A spin-1 Coulomb problem with Weyl spin–orbit coupling

In effective atomic units, H = ½p² + 0.4S·p − 1/r, with spin-1 matrices S. Enclose E, the lowest level with total angular momentum J = 3, in the 3D continuum.

Bounds are rounded outwards (lower ones down, upper ones up), and each ε up to which W ≥ 0 is proved is rounded down. Gaps and percentages come from the printed numbers.

Without the attraction, H₀ has the lowest band ½p² − √((0.4p_x)² + (0.4p_y)² + (0.4p_z)²). Its minimum is at |p| = 0.4, where the energy is E₀ = −0.4²/2 = −0.08.

Absorbing the coupling into a matrix gauge field costs at most (0.16 + 0.16)/2, so the diamagnetic inequality gives E ≥ −0.5 − 0.16 = −0.66. Giving 0.225p² to the attraction puts its lowest level in this sector, n = 3, at −(1/18)/0.45. Then the band of H₀ − 0.225p² starts at −0.4²/1.1 = −8/55. Together, E ≥ −0.2690. From above, the trial function r² e^(−λr) with nℓ = 3d has ⟨H⟩ = 0.5λ² − (1/3)λ, and λ = 0.33 gives E ≤ −0.0555.

To prove E ≥ ε, show that H − ε has no negative eigenvalue. For a share t of the kinetic energy, write H − ε = [t(p² + λ²)/2 − 1/r] + W. The bracket is diagonal in the Sturmians, which are Coulomb functions with the common exponent λ and ⟨1/r⟩ = 1, here times i^ℓ. Its entries are tλn − 1, with n = radial nodes + ℓ + 1, so only the first few are negative. If W ≥ 0, then W ≥ WP(PWP)⁻¹PW for any projector P (Aronszajn), and with P on a few Sturmians that leaves a finite matrix. For one function φ, with w = ⟨s, Wφ⟩ on each Sturmian s, the determinant changes sign, so that one negative eigenvalue is lifted, if ⟨φ, Wφ⟩ + Σw²/(tλn − 1) < 0. Sturmians left out of a table have w = 0.

Take t = 0.401, λ = 0.7 and ε = −0.232. Then the band of H₀ − 0.2005p² starts at −0.4²/1.198 = −80/599. That is at least ε + tλ²/2 = −0.133755, so W ≥ 0. For the single Sturmian φ with nℓ = 3d,
  Wφ = [1.2579/r − 0.013 + 0.4S·p]φ.
The table has each operator's element between s and φ at λ = 1. By scaling, w is their sum with the weights −0.013/0.7 ≈ −0.018571 and 0.4, plus 1.2579 for s = φ.
s (nℓ) | overlap | S·p | w | tλn − 1 | w²/(tλn − 1)
3d | 3 | 0 | 1.202 | −0.1579 | −9.150
4d | −√6/2 | 0 | 0.02274 | 0.1228 | 0.0042
4f | 0 | −√6 | −0.9798 | 0.1228 | 7.818
The last column and ⟨φ, Wφ⟩ = 1.202 add up to −0.13 < 0. That lifts the bracket's only negative entry, so E ≥ −0.232.

A mixture φ = Σ c·s does better, at t = 0.37, λ = 0.7 and ε = −0.225. Then the band of H₀ − 0.185p² starts at −0.4²/1.26 = −8/63. That covers ε + tλ²/2 = −0.13435. With ⟨X⟩ for ⟨s, Xφ⟩ at λ = 0.7,
  w = ⟨s, Wφ⟩ = 0.441·n·c − 0.02⟨1⟩ + 0.4⟨S·p⟩.
s (nℓ) | c | ⟨1⟩ | ⟨S·p⟩ | w | tλn − 1 | w²/(tλn − 1)
3d | 4 | 17.14 | −4.899 | 2.990 | −0.223 | −40.09
4d | 0 | −6.999 | 0 | 0.1400 | 0.036 | 0.5444
4f | 2 | 11.43 | −9.798 | −0.6198 | 0.036 | 10.67
5d | 0 | 0 | 1.069 | 0.4276 | 0.295 | 0.6198
5f | 0 | −4.041 | 0 | 0.08082 | 0.295 | 0.022
5g | 0 | 0 | −5.555 | −2.222 | 0.295 | 16.74
Here Σ cw = 10.72 and the last column sums to −11.49. Their total is negative, so E ≥ −0.225.

Now P takes all Sturmians with n ≤ N. The upper bound is Rayleigh–Ritz's in the same shells, with its own λ, and both are checked in interval arithmetic.
N | functions | λ | t | lower | upper | gap/binding | seconds, given λ
3 | 1 | 0.65 | 0.431 | −0.234 | −0.05 | 1.4 | 0.008
4 | 3 | 0.65 | 0.402 | −0.2191 | −0.166 | 0.40 | 0.009
5 | 6 | 0.65 | 0.389 | −0.2133 | −0.2096 | 0.028 | 0.009
7 | 12 | 0.65 | 0.386 | −0.212046 | −0.211910 | 0.0010 | 0.009
9 | 18 | 0.65 | 0.386 | −0.2120029 | −0.2119986 | 3.3e-5 | 0.01
12 | 27 | 0.65 | 0.386 | −0.212001524 | −0.212001503 | 1.6e-7 | 0.01
λ and t are only roughly tuned in each row, so a row can do worse than an earlier bound. The binding energy obeys 0.132001503 ≤ E₀ − E ≤ 0.132001524, and relative gaps use its lower end. The earlier lower bounds fall short of the best upper one by 339% (diamagnetic inequality), 43% (shared kinetic energy), 15% (one-function projection) and 9.8% (mixture).

Perturbation theory from −1/18 adds −0.32 (ℓ = 3) at second order. Its total, −0.376, is below the best lower bound by 124% of the binding energy.

At N = 9 and λ = 0.65, a small t leaves more Sturmians with tλn < 1, and a large t makes W ≥ 0 fail sooner:
t | 1/(tλ) | W ≥ 0 is proved up to ε = | lower
0.04 | 38.5 | −0.0918 | none found
0.1 | 15.4 | −0.1101 | none found
0.2 | 7.69 | −0.1423 | −0.212030
0.386 | 3.99 | −0.2119 | −0.2120029
0.69 | 2.23 | −0.4039 | −0.404

The best Ritz function's moments (uncertified), with the first trial's in brackets, are ⟨1/r⟩ ≈ 0.176 (0.110), ⟨r⟩ ≈ 6.39 (10.6) and ⟨S·p⟩ ≈ −0.620 (0). The weights of ℓ = 2, 3 and 4 are 0.3805, 0.4715 and 0.1480.

Other levels, bounded the same way:
sector | level | lower | upper | level − E ≥ | ≤
J = 1 | 1 | −0.64965 | −0.64964 | −0.43765 | −0.43763
J = 2 | 1 | −0.29020 | −0.29019 | −0.07820 | −0.07818

Varying a factor on the coupling:
factor | E₀ | binding at least | at most
0.3 | −0.0072 | 0.07103 | 0.07104
0.7 | −0.0392 | 0.10551 | 0.10552
1 | −0.08 | 0.13200 | 0.13201
1.4 | −0.1568 | 0.16682 | 0.16683